Pairing of 8 active spin-½ fermions in momentum shells of a periodic square: quasi-spin bounds

Above six frozen levels, the model keeps five levels at ε = 0, 1, 4, 7, 8 (in model units), with room for 4, 8, 8, 4, 8 time-reversed pairs. Of the 8 spin-½ fermions, one in level 3 and one in level 4 stay unpaired (seniority 2), and their fixed energy 11 is left out. With p_j pairs in level j, and S₊ = Σ S_j₊ creating a pair in any state,
H = 2 p₂ + 8 p₃ + 14 p₄ + 16 p₅ − G S₊S₋, G = 0.8.
Bound the lowest energy E in this sector.

Bounds are rounded outwards (lower ones down, upper ones up), and the terms that go into them to the safe side. Gaps come from the printed numbers, unless stated otherwise.

Blocking leaves Ω = 4, 8, 7, 3, 8 places for 3 pairs. The levels are quasi-spins 2, 4, 7/2, 3/2, 4, with S_j₊S_j₋ = p_j(Ω_j − p_j + 1). The Fermi sea p = (3, 0, 0, 0, 0) gives E ≤ 0 − 0.8·(3·2) = −4.8. The total quasi-spin is ≤ 15, so its Casimir gives S₊S₋ ≤ 3·28 = 84 and E ≥ 0 − 0.8·84 = −67.2. The state φ that attains 84 fills each level to 1/10, and has energy (1/10)·242 − 67.2 ≤ −43.0.

Cooper pairs as bosons. Since p_j ≥ S_j₊S_j₋/Ω_j, Cauchy–Schwarz shows that each pair has at least the energy z, for any z < 0 with G Σ Ω_j/(2ε_j − z) ≤ 1. At z = −17.46 that sum is 0.8·(4/17.46 + 8/19.46 + 7/25.46 + 3/31.46 + 8/33.46) < 1, so E ≥ 3·(−17.46) ≥ −52.4.

Cauchy–Schwarz. With weights w = 0.192, 0.307, 0.227, 0.078, 0.196 of sum 1, S₊S₋ ≤ Σ S_j₊S_j₋/w_j, so H ≥ Σ f_j(p_j) with convex f_j:
f₁ = −(0.8/0.192) p(5 − p), increments −16.7, −8.3, 0, 8.3
f₂ = 2 p − (0.8/0.307) p(9 − p), increments −18.8, −13.6, −8.4, −3.2, 2.0, 7.2, 12.4, 17.6
f₃ = 8 p − (0.8/0.227) p(8 − p), increments −16.7, −9.6, −2.6, 4.5, 11.5, 18.6, 25.6
f₄ = 14 p − (0.8/0.078) p(4 − p), increments −16.8, 3.7, 24.3
f₅ = 16 p − (0.8/0.196) p(9 − p), increments −16.7, −8.5, −0.3, 7.8, 16.0, 24.2, 32.3, 40.5
The 3 smallest increments end at −16.7 (next: −16.7) and give p = (0, 1, 1, 1, 0), so E ≥ 0 − 18.85 − 16.67 − 16.77 + 0 ≥ −52.29.

Two-level pieces. Write H as a sum of four pieces, each with one step of the spectrum and a share of G, so that E is at least the sum of their minima. With q pairs above level k, a piece is tridiagonal in q, for two quasi-spins that Perron–Frobenius makes maximal.
k | piece | quasi-spins | q | lowest ≥
1 | 2 q − 0.112 S₊S₋ | 2, 13 | 0 to 3 | −4.78
2 | 6 q − 0.36 S₊S₋ | 6, 9 | 0 to 3 | −21.77
3 | 6 q − 0.264 S₊S₋ | 19/2, 11/2 | 0 to 3 | −17.92
4 | 2 q − 0.064 S₊S₋ | 11, 4 | 0 to 3 | −4.52
Piece 1 has diagonal (−0.672, −1.584, −2.048, −2.064) and off-diagonal −0.112·(√156, √300, √288). Shifted by 4.78, its pivots are 4.11, 2.72, 1.35, 0.037 > 0.
Piece 2 has diagonal (−10.8, −8.4, −4.56, 0.72) and off-diagonal −0.36·(√540, √748, 24). Shifted by 21.77, its pivots are 11.0, 6.99, 3.34, 0.16 > 0.
Piece 3 has diagonal (−13.464, −6.408, 1.704, 10.872) and off-diagonal −0.264·(√561, √720, √513). Shifted by 17.92, its pivots are 4.46, 2.74, 1.29, 1.1 > 0.
Summing all four, E ≥ −48.99.

Barta. No off-diagonal element of H is positive, so E is at least the least local energy Hψ/ψ of any ψ > 0. With the amplitude Π x_j^p_j on each placement of the 3 pairs, Hψ/ψ = Σ 2ε_j p_j − G[3 + (Σ p_j/x_j)(Σ (Ω_j − p_j) x_j)]. For x = 1, 0.897, 0.686, 0.555, 0.522, the five lowest of the 35 fillings p and the highest are
(0, 3, 0, 0, 0): 6 − 0.8·(3 + 3.34449·19.128) ≥ −47.579
(3, 0, 0, 0, 0): 0 − 0.8·(3 + 3·18.819) ≥ −47.566
(1, 2, 0, 0, 0): 4 − 0.8·(3 + 3.22966·19.025) ≥ −47.556
(0, 0, 0, 3, 0): 42 − 0.8·(3 + 5.40541·20.154) ≥ −47.553
(2, 1, 0, 0, 0): 2 − 0.8·(3 + 3.11483·18.922) ≥ −47.552
(1, 0, 0, 0, 2): 32 − 0.8·(3 + 4.83142·19.775) ≥ −46.834
So E ≥ −47.579.

The projected BCS state (S₁₊ + 0.9 S₂₊ + 0.69 S₃₊ + 0.55 S₄₊ + 0.52 S₅₊)³|blocked⟩/3! has a squared norm of about 706, the t³ coefficient of (1 + t)⁴ (1 + 0.81 t)⁸ (1 + 0.4761 t)⁷ (1 + 0.3025 t)³ (1 + 0.2704 t)⁸. It has ⟨p⟩ ≈ 0.684, 1.13, 0.608, 0.169, 0.405 and, from unrounded values, Σ 2ε_j⟨p_j⟩ ≤ 15.9758 and ⟨S₊S₋⟩ ≥ 79.0786, so E ≤ 15.9758 − 0.8·79.0786 ≤ −47.287. Barta's least and greatest local energies Hψ/ψ for a converged ψ > 0 (35 components, 10 ms) give −47.288 ≤ E ≤ −47.287, with ⟨p⟩ ≈ 0.685, 1.14, 0.605, 0.171, 0.403. That upper bound is a gain of 42.487 on the sea, which this projected state matches to these digits.

The column G = 0.8 gives the gap from each lower bound above to −47.287, as a share of that gain. The other two use their own gains, and retuned, unrounded bounds.
method | G = 0.2 | G = 0.8 | G = 3.2 | time
Casimir | 301% | 47% | 10% | <1 ms
bosons | 41% | 12% | 8.1% | 0.1 s
Cauchy–Schwarz | 18% | 12% | 8.5% | 50 ms
two-level pieces | 58% | 4.0% | 0.21% | 50 ms
Barta | 10% | 0.69% | 0.036% | 30 ms